Stability against breakup of a biexciton with hole masses 5 and 3 and electron masses 3 and 1

Four point charges move in continuous three-dimensional space, with H = Σ pᵢ²/2mᵢ + Σᵢ<ⱼ qᵢqⱼ/rᵢⱼ and ħ = 1. Particles 1 to 4 have charges +1, +1, −1, −1 and masses 5, 3, 3, 1. E is the bottom of the spectrum, at zero total momentum. Labels such as 13 name groups of particles. Is there a bound state, and by how much?

All bounds are rounded outwards (lower ones down, upper ones up), with T and the required −V rounded up. Percentages come from the printed numbers and, except the first trial function's, are rounded down.

By the HVZ theorem the continuum starts at the lowest breakup into two fragments. A trial energy proves binding only against lower bounds on those. A fragment with no attraction counts as 0, and a pair with attraction −g/r and ν = 1/mᵢ + 1/mⱼ has −g²/(2ν). Triples are bounded below by a verified local energy (Barta) or by their pairs. Upper bounds come from Gaussians or from their own breakups. Rounded outwards:
13: g = 1, ν = 8/15, energy −0.9375
14: g = 1, ν = 1.2, energy [−0.41667, −0.41666]
23: g = 1, ν = 2/3, energy −0.75
24: g = 1, ν = 4/3, energy −0.375
123: [−0.94048, −0.93750], not shown to be below its pair 13
124: [−0.43132, −0.42895], at least 2.9% below its pair 14
134: [−0.93900, −0.93750], not shown to be below its pair 13
234: [−0.75130, −0.75000], not shown to be below its pair 23

The breakups are:
fragments | their charges | energy
13 + 24 | 0, 0 | −1.3125
14 + 23 | 0, 0 | [−1.16667, −1.16666]
134 + 2 | −1, +1 | [−0.93900, −0.93750]
123 + 4 | +1, −1 | [−0.94048, −0.93750]
234 + 1 | −1, +1 | [−0.75130, −0.75000]
124 + 3 | +1, −1 | [−0.43132, −0.42895]
12 + 34 | +2, −2 | 0
The lowest is 13 + 24.

A first trial function is exp(−Σ aᵢⱼrᵢⱼ²), with a₁₃ = 0.99, a₁₄ = 0.0013, a₂₃ = 0.0043, a₂₄ = 0.16 and the rest zero. Its kinetic energy is (3/2)Σaν ≈ (3/2)(0.99 × 8/15 + 0.0013 × 1.2 + 0.0043 × 2/3 + 0.16 × 4/3) ≈ 1.119. Each ⟨1/r⟩ is √(8/(πΩ)), where Ω is the pair's resistance in a network of conductances aᵢⱼ: Ω₁₂ = 179.5, Ω₁₃ = 1.009, Ω₁₄ = 182.8, Ω₂₃ = 179.0, Ω₂₄ = 6.211, Ω₃₄ = 182.3. The potential energy is 0.1191 − 1.589 − 0.1180 − 0.1193 − 0.6403 + 0.1182 ≈ −2.229. The total, about −1.110, is 15% short of −1.31250.

Sums of such Gaussians, with every aᵢⱼ locally optimized as a random search adds terms, under a growing cap on their widths, give in ball arithmetic the upper bounds U. Margins are relative, and rounded down.
Gaussians | U | margin below −1.31250 | seconds
1 | −1.110 | −15.5% | 0.04
3 | −1.268 | −3.40% | 0.1
8 | −1.305 | −0.572% | 0.4
20 | −1.31148 | −0.0778% | 0.9
60 | −1.31575 | 0.247% | 1.8
200 | −1.31679 | 0.326% | 7.1

U first passes −1.31250 with 60 Gaussians. The system is bound, by at least 0.00429. A separate splitting of H into triples gives E ≥ −1.4593, so the binding energy is at most 0.147.

In the last trial state (⟨1/r⟩ is rounded so as to raise the energy, and ⟨r⟩ is uncertified):
pairs | qᵢqⱼ | ⟨1/r⟩ | ⟨r⟩ | ⟨r⟩ of the pair alone
12 | +1 | 0.39885 | 4.18 | –
13 | −1 | 1.7535 | 0.892 | 0.800
14 | −1 | 0.39371 | 4.43 | 1.80
23 | −1 | 0.51235 | 4.08 | 1.00
24 | −1 | 0.72742 | 2.05 | 2.00
34 | +1 | 0.35460 | 4.50 | –
Its potential energy is thus V ≤ −2.6335, and its kinetic energy is found to be T ≤ 1.6240/m₁ + 0.40863/m₂ + 1.6931/m₃ + 0.29146/m₄. For other masses the same state, best dilated, gives E ≤ −V²/(4T). That proves binding if it's below each breakup whose fragments don't have opposite charges, since a 1/r tail binds any that do. For example:
change | T | E ≤ | those breakups ≥ | verdict
m₁ × 0.8 | 1.3981 | −1.2401 | −1.2322 (13 + 24) | bound
m₁ × 1.25 | 1.2519 | −1.3849 | −1.3886 (13 + 24) | undecided
m₂ × 0.8 | 1.3509 | −1.2834 | −1.2905 (13 + 24) | undecided
m₂ × 1.25 | 1.2896 | −1.3444 | −1.3323 (13 + 24) | bound
m₃ × 0.8 | 1.4580 | −1.1891 | −1.1859 (13 + 24) | bound
m₃ × 1.25 | 1.2040 | −1.4400 | −1.4465 (13 + 24) | undecided
m₄ × 0.8 | 1.3898 | −1.2475 | −1.2533 (13 + 24) | undecided
m₄ × 1.25 | 1.2586 | −1.3775 | −1.3787 (13 + 24) | undecided
At the original masses it's enough that −V ≥ 2.6294 > √(4 × 1.3169 × 1.31250). The repulsions add up to at most 0.7535 and can only raise thresholds, so they could all be 0.54% stronger.

Suppose that only one level of the trial state's symmetry lay below ρ = −1.31250, which isn't proved. With the state's variance of 0.0695 and ρ − U ≥ 0.00429, Temple's inequality would give E ≥ −1.316797 − 0.0695/0.00429 ≥ −17.6, no better than −1.4593. A further calculation, which weights the residual by the inverse kinetic energy (Lehmann and Goerisch), would give −1.3515. Without the hypothesis, this shows only that some level lies between that value and ρ.